The order of the low levels of CHeH⁷⁺ (line, R = 1.5 bohr)

Two electrons move in the continuum around fixed nuclei: He, C and H lie on a line in that order, with spacing R, where R = 1.5. In atomic units Ĥ = h₁ + h₂ + 1/r₁₂, with h = −∇²/2 − 2/r_He − 6/r_C − 1/r_H. Energies omit the nuclear repulsion, 6/1.5 + 12/1.5 + 2/3 ≈ 12.667. The point group is C∞v, of whose rotations about the z axis only multiples of 45° are used to sort the states. Levels are numbered 1¹Σ⁺, 2¹Σ⁺, … in each sector. How much of their order can be proved?

Bounds are rounded outwards (lower ones down, upper ones up). Gaps come from the printed numbers.

The states of h below −1.98 are counted by the eigenvalues above 1 of its Birman–Schwinger kernel. Expanding that in 1950 Sturmians, with a bound on the rest, shows that eigenvalue number 31 is at most 0.972, so there are only 30: 10×σ + 6×π + 3×δ + φ. Gaussian orbitals |i⟩ approximate those, and 6×σ + 3×π + δ more allow for correlation. Bounds on their residuals prove h ≥ Σ eᵢ|i⟩⟨i| − 1.98(1 − P), where P projects on all 44. These are the main ones used below, with their radius about the centre of charge, their mean inverse distance from each kind of centre (which shows where they sit) and their e:

orbital | √⟨r²⟩ | ⟨1/r_He⟩ | ⟨1/r_C⟩ | ⟨1/r_H⟩ | e
1σ | 0.333 | 0.67 | 6.00 | 0.67 | −20.002
2σ | 1.02 | 1.42 | 1.26 | 0.46 | −7.159
3σ | 1.11 | 0.50 | 1.49 | 0.98 | −6.410
1π | 0.891 | 0.64 | 1.54 | 0.61 | −6.372
4σ | 1.4 | 1.77 | 1.06 | 0.43 | −5.206
5σ | 1.8 | 0.48 | 0.83 | 1.31 | −3.971
2π | 1.6 | 0.79 | 0.77 | 0.50 | −3.893
1δ | 1.6 | 0.53 | 0.76 | 0.49 | −3.495
6σ | 2.1 | 0.53 | 0.76 | 0.56 | −3.419

Without repulsion a configuration has its bare energy, the sum of its e. A state with an electron outside P is only known to lie above −20.002 − 1.98 = −21.982, a ceiling on every bound from these orbitals. Bazley's projection restores part of the repulsion: by Cauchy–Schwarz, 1/r₁₂ is at least the operator that is (Q r₁₂ Q)⁻¹ on a set Q of configurations and 0 elsewhere, so that replacement lowers every level. Here Q holds all 1936 products, and the true Ĥ in the same space gives upper bounds (19 s). Each gap is relative to the level's distance below the one-electron ion at −20.000.

level | leading configuration (uncertified) | its bare energy | lower | upper | gap
1¹Σ⁺ | (1σ)² 99% | −20.002 − 20.002 = −40.004 | −36.674 | −36.397 | 1.7%
1³Σ⁺ | 1σ 2σ 96% | −20.002 − 7.159 = −27.161 | −26.134 | −26.124 | 0.16%
2¹Σ⁺ | 1σ 2σ 94% | −20.002 − 7.159 = −27.161 | −26.062 | −26.035 | 0.45%
2³Σ⁺ | 1σ 3σ 97% | −20.002 − 6.410 = −26.412 | −25.263 | −25.249 | 0.27%
3¹Σ⁺ | 1σ 3σ 95% | −20.002 − 6.410 = −26.412 | −25.124 | −25.078 | 0.91%
1³Π | 1σ 1π 98% | −20.002 − 6.372 = −26.374 | −25.073 | −25.057 | 0.32%
1¹Π | 1σ 1π 96% | −20.002 − 6.372 = −26.374 | −24.953 | −24.914 | 0.79%
3³Σ⁺ | 1σ 4σ 95% | −20.002 − 5.206 = −25.208 | −24.297 | −24.271 | 0.61%
4¹Σ⁺ | 1σ 4σ 92% | −20.002 − 5.206 = −25.208 | −24.199 | −24.148 | 1.2%
4³Σ⁺ | 1σ 5σ 95% | −20.002 − 3.971 = −23.973 | −23.222 | −23.202 | 0.62%
5¹Σ⁺ | 1σ 5σ 92% | −20.002 − 3.971 = −23.973 | −23.185 | −23.155 | 0.95%
2³Π | 1σ 2π 97% | −20.002 − 3.893 = −23.895 | −23.177 | −23.159 | 0.57%
2¹Π | 1σ 2π 96% | −20.002 − 3.893 = −23.895 | −23.168 | −23.148 | 0.64%
5³Σ⁺ | 1σ 6σ 95% | −20.002 − 3.419 = −23.421 | −22.806 | −22.792 | 0.50%
1³Δ | 1σ 1δ 97% | −20.002 − 3.495 = −23.497 | −22.793 | −22.774 | 0.68%
1¹Δ | 1σ 1δ 97% | −20.002 − 3.495 = −23.497 | −22.791 | −22.772 | 0.69%

The same calculation puts every other level at −22.755 or above, so exactly 5·1 + 3·2 + 5·3 + 3·6 = 44 states lie lower, counting each level's spin and spatial degeneracy. The proved order is 1¹Σ⁺ < 1³Σ⁺ < 2¹Σ⁺ < 2³Σ⁺ < 3¹Σ⁺ < 1³Π < 1¹Π < 3³Σ⁺ < 4¹Σ⁺ < 4³Σ⁺ < {5¹Σ⁺, 2³Π, 2¹Π} < {5³Σ⁺, 1³Δ, 1¹Δ}, with chains of overlapping enclosures in braces. Within braces, 5³Σ⁺ lies below 1¹Δ. Repulsion puts 5³Σ⁺ below 1¹Δ, although 1σ 6σ starts 0.076 above 1σ 1δ.

Separate Temple–Lehmann bounds with correlated Gaussians narrow 1¹Σ⁺ to [−36.4076131, −36.4076012], 1³Σ⁺ to [−26.126253, −26.125352], 2¹Σ⁺ to [−26.0409, −26.0368], 3¹Σ⁺ to [−25.0880, −25.0818], 1³Π to [−25.06185, −25.05854] and 4¹Σ⁺ to [−24.179, −24.157].

Where one configuration makes up at least half of both a triplet and a singlet of the same symmetry, the best of these enclosures test Hund's rule. The means are those of the pure configuration in each spin:

configuration | levels | ⟨r₁₂⟩ | ⟨1/r₁₂⟩ | singlet − triplet | lower level
1σ 2σ | 1³Σ⁺, 2¹Σ⁺ | 1.09, 1.06 | 1.12, 1.27 | [0.084452, 0.089453] | triplet
1σ 3σ | 2³Σ⁺, 3¹Σ⁺ | 0.991, 0.966 | 1.21, 1.45 | [0.1610, 0.1812] | triplet
1σ 1π | 1³Π, 1¹Π | 0.874, 0.827 | 1.38, 1.60 | [0.10554, 0.14785] | triplet
1σ 4σ | 3³Σ⁺, 4¹Σ⁺ | 1.39, 1.37 | 0.921, 1.05 | [0.092, 0.140] | triplet
1σ 5σ | 4³Σ⁺, 5¹Σ⁺ | 1.59, 1.58 | 0.785, 0.839 | [0.017, 0.067] | triplet
1σ 2π | 2³Π, 2¹Π | 1.54, 1.54 | 0.761, 0.775 | [−0.009, 0.029] | undecided
1σ 1δ | 1³Δ, 1¹Δ | 1.53, 1.53 | 0.757, 0.762 | [−0.017, 0.021] | undecided